Three-index conditions on a few orbitals: triplet SbF at 3.3 Å, (10e, 7o)

The bond is stretched from 1.95 to 3.3 Å. H is the Coulomb Hamiltonian of 10 electrons in the 7 natural orbitals of a ³A₂ CASSCF/def2-SVP (core potential on Sb) solution, with 11 inner orbitals (6 a₁, 1 a₂, 2 b₁, 2 b₂) kept full. This finite model is defined by its integrals in double precision, and its lower bounds say nothing about the continuum.

Orbitals (C2v labels; main atomic weights):
1 (b₁), 2 (b₂): F 2pπ
3 (a₁): Sb 5sσ
4 (a₁): σ; F 2p 57%, Sb 5p 43%
5 (b₁), 6 (b₂): Sb 5pπ
7 (a₁): σ*; Sb 5p 56%, F 2p 43%

The determinant Φ with occupations |2222110⟩ and unpaired spins up lies at −338.3840 hartree. E is H's lowest triplet eigenvalue, in millihartree (mEh) from there, and −E will be called the correlation energy. On which orbitals must T1 and T2′ be imposed to mend the DQG lower bound?

Energy bounds are rounded outwards (lower ones down, upper ones up). The gaps and percentages that follow come from the printed numbers, and are rounded up where marked ≤.

⟨H⟩ is linear in the one- and two-electron density matrices (the moments), so its minimum under conditions that every state obeys is a lower bound, here certified in interval arithmetic. The minimizing moments are called the optimum. With annihilators a, occupations n = a†a and their total N, ⟨B†B⟩ ≥ 0 for any linear combination B of monomials aa (D), a†a† (Q) or a†a (G). For aaa (T1) or a†aa (T2), the three-electron terms cancel in ⟨B†B + BB†⟩ ≥ 0. T2′ is ⟨B†B + CC†⟩ ≥ 0, where C is of type a†aa and B adds single annihilators to it. With S_z = S = 1, the sum rules are ⟨X(N↑ − 6)⟩ = ⟨X(N↓ − 4)⟩ = ⟨XS₊⟩ = 0 for X = 1 or a†a.

Full CI (56 ³A₂ functions) gives a state Ψ with the leading weights |2222110⟩ 0.521, |2220112⟩ 0.240, |2221111⟩ 0.238, |2202112⟩ 0.00021, |1221211⟩ 0.00021, |2121121⟩ 0.00021 and occupations 2.000, 2.000, 1.999, 1.281, 1.000, 1.000, 0.719. With such a weight, Φ may lie well above the Hartree–Fock determinant, which would make relative gaps look smaller. Ψ proves E ≤ −171.6172 and is numerically exact, so a lower bound's gap to that is its own slack. DQG gives E ≥ −171.6862 in 0.2 s, a gap of 0.0690 mEh, or 0.040% of the correlation energy.

Restricted to k orbitals, T1 and T2′ are matrices with one row for each operator, or C(2k,3) + 2k C(2k,2) + 2k rows. The DQG optimum, with (uncertified) occupations 1.999, 1.999, 1.999, 1.283, 1.001, 1.001, 0.719, violates them by over 10⁻⁵ on 0 of the 21 pairs, 8 of the 35 triples and 27 of the 35 quadruples of orbitals. An eigenvalue is the least value of a condition's mean square over B with coefficients of norm 1. Each line below adds the conditions on one of the most violated sets to DQG, or on all sets of a size at once, as separate matrices.
orbitals | rows | lowest eigenvalue | E ≥ | DQG gap closed
{1,5,7} | 116 | −0.00002 | −171.6862 | 0%
{2,6,7} | 116 | −0.00002 | −171.6862 | 0%
{1,5,6} | 116 | −0.00002 | −171.6862 | 0%
{1,3,4,7} | 288 | −0.00019 | −171.6831 | 4.5%
{2,3,4,7} | 288 | −0.00019 | −171.6831 | 4.5%
{3,4,5,7} | 288 | −0.00017 | −171.6847 | 2.2%
{3,4,6,7} | 288 | −0.00017 | −171.6847 | 2.2%
all pairs | 672 | – | −171.6862 | 0%
all triples | 4060 | – | −171.6849 | 1.9%

Now grow the best of those quadruples, 1 [F 2pπ], 3 [Sb 5sσ], 4 [σ] and 7 [σ*], by adding each time the orbital that exposes the lowest eigenvalue. The DQG optimum violates T2′ on the set. Take B₁ = a†₁↓a₇↓a₇↑, B₂ = a†₁↓a₇↑a₃↓ and B₃ = a†₁↓a₄↑a₃↓ (braces are anticommutators).
rounded mean of | Ψ | DQG
{B₁†, B₁} = (1−n₁↓)n₇↑n₇↓ + n₁↓(1−n₇↑)(1−n₇↓) = n₁↓ − n₁↓n₇↑ − n₁↓n₇↓ + n₇↑n₇↓ | 0.521030 | 0.521533
{B₂†, B₂} = (1−n₁↓)n₃↓n₇↑ + n₁↓(1−n₃↓)(1−n₇↑) | 0.000283 | 0.000321
{B₃†, B₃} = (1−n₁↓)n₃↓n₄↑ + n₁↓(1−n₃↓)(1−n₄↑) | 0.000215 | 0.000249
{B₁†, B₂} = −[(1−n₁↓)n₇↑ − n₁↓(1−n₇↑)]a†₇↓a₃↓ = (n₁↓ − n₇↑)a†₇↓a₃↓ | −0.003982 | −0.005283
{B₁†, B₃} = [(1−n₁↓) + n₁↓]a†₇↑a†₇↓a₄↑a₃↓ = a†₇↑a†₇↓a₄↑a₃↓ | 0.004669 | 0.005987
{B₂†, B₃} = [(1−n₁↓)n₃↓ − n₁↓(1−n₃↓)]a†₇↑a₄↑ = −(n₁↓ − n₃↓)a†₇↑a₄↑ | 0.000147 | 0.000210
For B = B₁ + 31B₂ − 36B₃, the last column gives ⟨B†B + BB†⟩ = 0.521533 + 961×0.000321 + 1296×0.000249 − 62×0.005283 − 72×0.005987 − 2232×0.000210 = −0.074612, against 0.160477 in Ψ. With 288 rows on {1,3,4,7} (0.3 s), E ≥ −171.6831: 4.5% of the DQG gap is closed.

Adding orbital 2, 5 or 6 would expose an eigenvalue of −0.00036, −0.00009 or −0.00022, so 2 [F 2pπ] is next. The previous optimum violates T2′ on the enlarged set. Take B₁ = a†₂↓a₇↓a₇↑, B₂ = a†₂↓a₇↑a₃↓ and B₃ = a†₂↓a₄↑a₃↓.
rounded mean of | Ψ | optimum
{B₁†, B₁} = (1−n₂↓)n₇↑n₇↓ + n₂↓(1−n₇↑)(1−n₇↓) = n₂↓ − n₂↓n₇↑ − n₂↓n₇↓ + n₇↑n₇↓ | 0.52103 | 0.52163
{B₂†, B₂} = (1−n₂↓)n₃↓n₇↑ + n₂↓(1−n₃↓)(1−n₇↑) | 0.00028 | 0.00030
{B₃†, B₃} = (1−n₂↓)n₃↓n₄↑ + n₂↓(1−n₃↓)(1−n₄↑) | 0.00021 | 0.00022
{B₁†, B₂} = −[(1−n₂↓)n₇↑ − n₂↓(1−n₇↑)]a†₇↓a₃↓ = (n₂↓ − n₇↑)a†₇↓a₃↓ | −0.00398 | −0.00519
{B₁†, B₃} = [(1−n₂↓) + n₂↓]a†₇↑a†₇↓a₄↑a₃↓ = a†₇↑a†₇↓a₄↑a₃↓ | 0.00467 | 0.00587
{B₂†, B₃} = [(1−n₂↓)n₃↓ − n₂↓(1−n₃↓)]a†₇↑a₄↑ = −(n₂↓ − n₃↓)a†₇↑a₄↑ | 0.00015 | 0.00025
For B = B₁ + 28B₂ − 32B₃, the last column gives ⟨B†B + BB†⟩ = 0.52163 + 784×0.00030 + 1024×0.00022 − 56×0.00519 − 64×0.00587 − 1792×0.00025 = −0.13221, against 0.16503 in Ψ. With 580 rows on {1,2,3,4,7} (0.5 s), E ≥ −171.6303: 81% of the DQG gap is closed.

Adding orbital 5 or 6 would expose an eigenvalue of −0.00003 or −0.00003, so 5 [Sb 5pπ] is next. The previous optimum violates T2′ on the enlarged set. Take B₁ = a†₂↓a₇↓a₇↑, B₂ = a†₂↓a₇↓a₄↑ and B₃ = a†₂↓a₅↓a₅↑.
rounded mean of | Ψ | optimum
{B₁†, B₁} = (1−n₂↓)n₇↑n₇↓ + n₂↓(1−n₇↑)(1−n₇↓) = n₂↓ − n₂↓n₇↑ − n₂↓n₇↓ + n₇↑n₇↓ | 0.521030 | 0.520979
{B₂†, B₂} = (1−n₂↓)n₄↑n₇↓ + n₂↓(1−n₄↑)(1−n₇↓) | 0.060612 | 0.060630
{B₃†, B₃} = (1−n₂↓)n₅↑n₅↓ + n₂↓(1−n₅↑)(1−n₅↓) | 0.000006 | 0.000004
{B₁†, B₂} = [(1−n₂↓)n₇↓ − n₂↓(1−n₇↓)]a†₇↑a₄↑ = −(n₂↓ − n₇↓)a†₇↑a₄↑ | 0.177325 | 0.177264
{B₁†, B₃} = [(1−n₂↓) + n₂↓]a†₇↑a†₇↓a₅↓a₅↑ = a†₇↑a†₇↓a₅↓a₅↑ | −0.000021 | −0.000036
{B₂†, B₃} = [(1−n₂↓) + n₂↓]a†₄↑a†₇↓a₅↓a₅↑ = a†₄↑a†₇↓a₅↓a₅↑ | 0.000028 | 0.000047
For B = B₁ − 3B₂ + 14B₃, the last column gives ⟨B†B + BB†⟩ = 0.520979 + 9×0.060630 + 196×0.000004 − 6×0.177264 − 28×0.000036 − 84×0.000047 = −0.001107, against 0.000824 in Ψ. With 1,024 rows on {1,2,3,4,5,7} (1.2 s), E ≥ −171.6261: 87% of the DQG gap is closed.

Orbital 6 [Sb 5pπ] comes last. The previous optimum violates T1 on the enlarged set. Take B₁ = a₆↓a₆↑a₄↓ and B₂ = a₇↓a₆↓a₆↑.
rounded mean of | Ψ | optimum
{B₁†, B₁} = n₄↓n₆↑n₆↓ + (1−n₄↓)(1−n₆↑)(1−n₆↓) = 1 − n₄↓ − n₆↑ − n₆↓ + n₄↓n₆↑ + n₄↓n₆↓ + n₆↑n₆↓ | 0.000209 | 0.000231
{B₂†, B₂} = n₆↑n₆↓n₇↓ + (1−n₆↑)(1−n₆↓)(1−n₇↓) | 0.000172 | 0.000187
{B₁†, B₂} = [n₆↑n₆↓ − (1−n₆↑)(1−n₆↓)]a†₄↓a₇↓ = −(1 − n₆↑ − n₆↓)a†₄↓a₇↓ | 0.000187 | 0.000223
In the last column the cross term's size exceeds the Cauchy–Schwarz limit √(0.000231×0.000187) = 0.000208. For B = B₁ − B₂, ⟨B†B + BB†⟩ = 0.000231 + 0.000187 − 2×0.000223 = −0.000028, against 0.000007 in Ψ.
The previous optimum violates T2′ on the enlarged set. Take B₁ = a†₆↑a₃↓a₂↓, B₂ = a†₆↑a₇↓a₂↓ and B₃ = a†₆↑a₄↓a₂↓.
rounded mean of | Ψ | optimum
{B₁†, B₁} = n₂↓n₃↓(1−n₆↑) + (1−n₂↓)(1−n₃↓)n₆↑ = n₆↑ + n₂↓n₃↓ − n₂↓n₆↑ − n₃↓n₆↑ | 0.059546 | 0.059501
{B₂†, B₂} = n₂↓(1−n₆↑)n₇↓ + (1−n₂↓)n₆↑(1−n₇↓) | 0.000218 | 0.000228
{B₃†, B₃} = n₂↓n₄↓(1−n₆↑) + (1−n₂↓)(1−n₄↓)n₆↑ | 0.000181 | 0.000189
{B₁†, B₂} = [n₂↓(1−n₆↑) − (1−n₂↓)n₆↑]a†₃↓a₇↓ = (n₂↓ − n₆↑)a†₃↓a₇↓ | 0.000807 | 0.000825
{B₁†, B₃} = [n₂↓(1−n₆↑) − (1−n₂↓)n₆↑]a†₃↓a₄↓ = (n₂↓ − n₆↑)a†₃↓a₄↓ | 0.000793 | 0.000798
{B₂†, B₃} = [n₂↓(1−n₆↑) − (1−n₂↓)n₆↑]a†₇↓a₄↓ = (n₂↓ − n₆↑)a†₇↓a₄↓ | −0.000175 | −0.000214
For B = B₁ − 21B₂ − 23B₃, the last column gives ⟨B†B + BB†⟩ = 0.059501 + 441×0.000228 + 529×0.000189 − 42×0.000825 − 46×0.000798 − 966×0.000214 = −0.018052, against 0.012011 in Ψ. With 1,652 rows on {1,2,3,4,5,6,7} (2.7 s), E ≥ −171.6174: 99.7% of the DQG gap is closed, and 0.0002 mEh (≤ 0.00012% of the correlation energy) is left.

Leaving one orbital out loses part of the full gain, from DQG to T1 and T2′ on all orbitals:
orbital | occupation in Ψ | E ≥ | share of the full gain lost
1 [F 2pπ] | 2.000 | −171.6398 | 33%
2 [F 2pπ] | 2.000 | −171.6398 | 33%
3 [Sb 5sσ] | 1.999 | −171.6809 | 92%
4 [σ] | 1.281 | −171.6658 | 70%
5 [Sb 5pπ] | 1.000 | −171.6261 | 13%
6 [Sb 5pπ] | 1.000 | −171.6261 | 13%
7 [σ*] | 0.719 | −171.6654 | 70%

So 5 of the 7 orbitals, with 35% of the rows, bring 81% of what all 7 gain.